Lower bounds from spin-reflection positivity for a complete bipartite graph of 3 and 4 sites in the Hubbard model

The seven sites have one orbital each, and the 12 bonds are 3–4, 1–4, 1–5, 1–6, 1–7, 2–4, 2–5, 2–6, 2–7, 3–5, 3–6 and 3–7. The Hamiltonian is H = −t Σ hᵢⱼ + U Σ nᵢ↑nᵢ↓, where hᵢⱼ = Σσ (c†ᵢσ cⱼσ + h.c.) hops along a bond. Here t = 1 and U = 8, so energies are in units of t.

E(M) is the lowest energy of this finite lattice model with seven electrons and Sᶻ = M, that is, with total spin at least M. We certify these energies and the spin gap.

Bounds are rounded outwards (lower ones down, upper ones up), unless marked ≈. Differences and percentages come from the printed numbers.

Sites 4, 5, 6 and 7 form one sublattice, against three in the other, and we start from half the difference, M = 1/2. Exchange particles and holes for the down spins, with a sign on one sublattice. A state becomes a 35×35 matrix W, indexed by the occupations a of four up electrons and b of four down holes. H acts as L(W) = TW + WT + D∘W, where T is the spinless hopping, ∘ multiplies entries, and D(a, b) = 32 − 8a·b. The cross term is minus a Gram matrix.

Replacing a Hermitian W by |W| can't raise that term and changes no other, so some lowest state has W₀ ⪰ 0 (Lieb). If W ≻ 0 and L(W) ⪰ eW, then E(1/2) tr(W₀W) = tr(W₀L(W)) ≥ e tr(W₀W). This matrix form of Barta's bound needs only 35×35 factorizations for 1,225 amplitudes. The one-electron levels are ±3.464 and 0 (five times). W = 1 has L(W) = 2T, so the lowest four give e ≈ 2×(−3.464) = −6.928. The best determinant found gives −2.66013 and a converged Lanczos vector −3.00545. Errors below are measured from the latter, as shares of the correlation energy between the two, 0.34532.

The matrix exp(−βT) is a projected spin-density-wave state, and multiplying its entries by exp(−gD), a Gutzwiller factor, keeps it positive. With tr W² = 1 and δ = 10⁻⁷ added to the diagonal, the largest e and the Rayleigh quotient bracket E(1/2) (a dash is below −100):

β | g = 0 | g = 0.05 | g = 0.1 | g = 0.2 | g = 0.3
0.1 | [−4.8, −2.08] | [−5.4, −1.5] | [−5.9, −1.1] | [−6.5, −0.5] | [−6.7, −0.2]
0.2 | [−4.3, −2.82] | [−4.3, −2.45] | [−5.1, −1.8] | [−6.1, −0.9] | [−6.6, −0.4]
0.3 | [−12.7, −2.71] | [−3.73, −2.83] | [−4.6, −2.39] | [−5.9, −1.3] | [−6.5, −0.6]
0.5 | [−58, −1.7] | [−7.9, −2.81] | [−4.00, −2.81] | [−5.7, −1.7] | [−6.5, −0.8]
1 | [–, −0.4] | [−15, −2.31] | [−5.7, −2.89] | [−5.9, −2.10] | [−6.6, −1.0]
2 | [–, −0.1] | [−17, −2.15] | [−6.5, −2.87] | [−5.9, −2.16] | [−6.7, −1.1]

The best lower bound here, at β = 0.3 and g = 0.05, errs by 210%, and the best upper bound, at β = 1 and g = 0.1, by 33%. Lanczos vectors grown from W = 1 needn't be positive, so δ is tuned for their lower bounds.

steps | least eigenvalue of W | δ | E(1/2) ≥ | error | E(1/2) ≤ | error
4 | 0.06 | 0.03 | −3.76 | 219% | −2.905 | 29%
8 | 0.05 | 0.01 | −3.23 | 65% | −2.980 | 7.4%

After 12 Lanczos steps, W's eigenvalues begin 0.673, 0.209, 0.209, 0.209 and 0.208. With δ = 10⁻⁷ it proves −3.00546 ≤ E(1/2) ≤ −3.00545, in <0.01 s. Other sectors go the same way.

M | size of W | free electrons | E(M) ≥ | E(M) ≤ | E(M) − E(M − 1)
1/2 | 35 | −6.928 | −3.0055 | −3.0054 | –
3/2 | 21 | −6.928 | −2.7073 | −2.7072 | [0.2981, 0.2983]
5/2 | 7 | −6.928 | −2.0853 | −2.0852 | [0.6219, 0.6221]
7/2 | 1 | 0.000 | 0.0000 | 0.0000 | [2.0852, 2.0853]

So the ground state is a doublet, and the lowest state of higher spin is 0.2981 to 0.2983 above it, against 0.000 for free electrons.